The monomer–dimer gas on the dual bow-tie lattice with two types of bond

The infinite dual bow-tie lattice has sites A, B and C in each cell (r₁,r₂). With a bare letter meaning cell 0, the bonds of type 1 are the translates of A–B, A–C(0,−1) and B–C; those of type 2 are the translates of A–B(1,0) and B–C(−1,0). Dimers cover bonds, no two sharing a site, with activity 2z on type 1 and z on type 2, where z = 1/4. Bound the pressure p = lim (ln Z)/N per site.

Bounds are rounded outwards (lower ones down, upper ones up). Gaps and percentages come from the printed numbers.

By Heilmann–Lieb the matching polynomial's roots are real, with squares x ≤ 4×5 = 20, as a path continues along bonds of total weight at most 5. So p is the mean of g(x) = ½ ln(1 + (1/4)x), whose derivatives alternate in sign. By Godsil, ⟨xᵏ⟩ counts closed walks of length 2k on the tree of self-avoiding paths, each outward step weighted by its activity over z.

From A or C, the paths of 1, 2, … steps weigh 5, 19, 70, 238, 854, and the closed walks of 2, 4, … steps 5, 5² + 2×4 + 2×3 + 5 = 44, 5³ + 2×5×19 + 2×4² + 2×3² + 5² + 70 = 460, then 5212 and 61840.
From B, the paths of 1, 2, … steps weigh 6, 20, 72, 260, 888, and the closed walks of 2, 4, … steps 6, 6² + 2×2×3 + 2×4 = 56, 6³ + 2×6×20 + 2×2×3² + 2×4² + 72 = 596, then 6792 and 80736.
With one ring of 4 bonds per cell, of total weight 4, the mean first departs from that on the tree of all non-reversing paths at k = 4: 17248/3 − 8×4/3 = 17216/3.

For k = 0, 1, …, the moments mₖ = ⟨xᵏ⟩ begin 1, 16/3, 48, 1516/3, 17216/3, 204416/3, 833176, 10402752. The means of (20 − x)xᵏ begin 44/3, 176/3, 1364/3, 4368, 139904/3, 1588792/3.

A Gauss, Radau or Lobatto rule replaces the spectrum by a few weighted nodes with the same moments up to order K, fixing none, one or both ends of x's range as nodes. The others are the roots of a polynomial that is orthogonal under the weight which vanishes at those ends. The rule integrates a Hermite interpolant of g, whose remainder has one sign, so rules with a node at 0 give lower bounds and the others upper bounds.
K = 1: Lobatto gives (11/15) g(0) + (4/15) g(20), so p ≥ 0.238.
   Gauss gives g(16/3), so p ≤ 0.424.
K = 2: Radau gives (11/27) g(0) + (16/27) g(9), so p ≥ 0.349.
   Radau gives (11/12) g(4) + (1/12) g(20) ≈ 0.318 + 0.075, so p ≤ 0.393.
K = 3: Lobatto gives (11/31) g(0) + 0.6180 g(31/4) + (4/147) g(20) ≈ 0 + 0.333 + 0.024, so p ≥ 0.357.
   Gauss, from the roots of 4x² − 51x + 80, gives 0.6146 g((51 − √1321)/8) + 0.3854 g((51 + √1321)/8) ≈ 0.116 + 0.254, so p ≤ 0.370.
K = 4: Radau, from the roots of 220x² − 3572x + 11303, gives 0.2488 g(0) + 0.47594 g(4.3067) + 0.275248 g(11.9297) ≈ 0 + 0.17390 + 0.19018, so p ≥ 0.3640.
   Radau, from the roots of 165x² − 1912x + 2533, gives 0.5638 g(1.526) + 0.4278 g(10.06) + 0.008440 g(20) ≈ 0.0911 + 0.2689 + 0.0076, so p ≤ 0.3676.
K = 5: Lobatto, from the roots of 27863x² − 421828x + 1194640, gives 0.2278 g(0) + 0.4565 g(3.772) + 0.3131 g(11.37) + 0.002610 g(20) ≈ 0 + 0.1516 + 0.2107 + 0.0023, so p ≥ 0.3646.
   Gauss, from the roots of 8437x³ − 167552x² + 823184x − 611316, gives 0.4263 g(0.9000) + 0.3668 g(6.421) + 0.20694 g(12.539) ≈ 0.0433 + 0.1756 + 0.1469, so p ≤ 0.3658.
K = 6: Radau, from the roots of 50943x³ − 1192888x² + 7912472x − 13000778, gives 0.1782 g(0) + 0.36918 g(2.4589) + 0.29108 g(8.0266) + 0.16157 g(12.931) ≈ 0 + 0.08845 + 0.16021 + 0.11656, so p ≥ 0.36522.
   Radau, from the roots of 4081891x³ − 76578326x² + 346294784x − 226912386, gives 0.39785 g(0.7862) + 0.3637 g(5.815) + 0.23766 g(12.159) + 0.00079666 g(20) ≈ 0.03570 + 0.16323 + 0.16591 + 0.00071, so p ≤ 0.36555.

Gaps are relative to the last row's midpoint, p ≈ 0.365, and some odd K are skipped.
K | p ≥ | p ≤ | gap/p
6 | 0.36522 | 0.36555 | 0.090%
7 | 0.36527 | 0.36538 | 0.030%
8 | 0.365326 | 0.365360 | 0.0093%
10 | 0.3653377 | 0.3653414 | 0.0010%
12 | 0.36533892 | 0.36533932 | 0.00011%
13 | 0.36533898 | 0.36533912 | 3.8×10⁻⁵%
These rules and 14 exact moments took 0.1 s. The Mayer series begins 2/3 − 3/4 + 379/288 − 269/96 ≈ −1.569, with growing terms. At K = 8, knowing only x ≤ 40 gives p ≤ 0.365368, and having no ceiling p ≤ 0.365376, which multiply the gap by 1.2 and 1.5.

The covered share of the sites is ρ = ⟨zx/(1 + zx)⟩. Its derivatives in x alternate too, and the rules without the top node are Padé approximants. These are the first few.
ρ ≤ 16z/(3 + 16z) ≤ 0.5715
ρ ≥ 16z/(3 + 27z) ≥ 0.4102
ρ ≤ (64z + 240z²)/(12 + 153z + 240z²) ≤ 0.4751
ρ ≥ (3520z + 25472z²)/(660 + 10716z + 33909z²) ≥ 0.4528
ρ ≤ (134992z + 1465904z² + 1833948z³)/(25311 + 502656z + 2469552z² + 1833948z³) ≤ 0.4612
K = 13 gives 0.4590096 ≤ ρ ≤ 0.4590114. The Bethe approximation, which ignores rings, gives p ≈ 0.36524, and that lies 0.027% of p below the lower bound.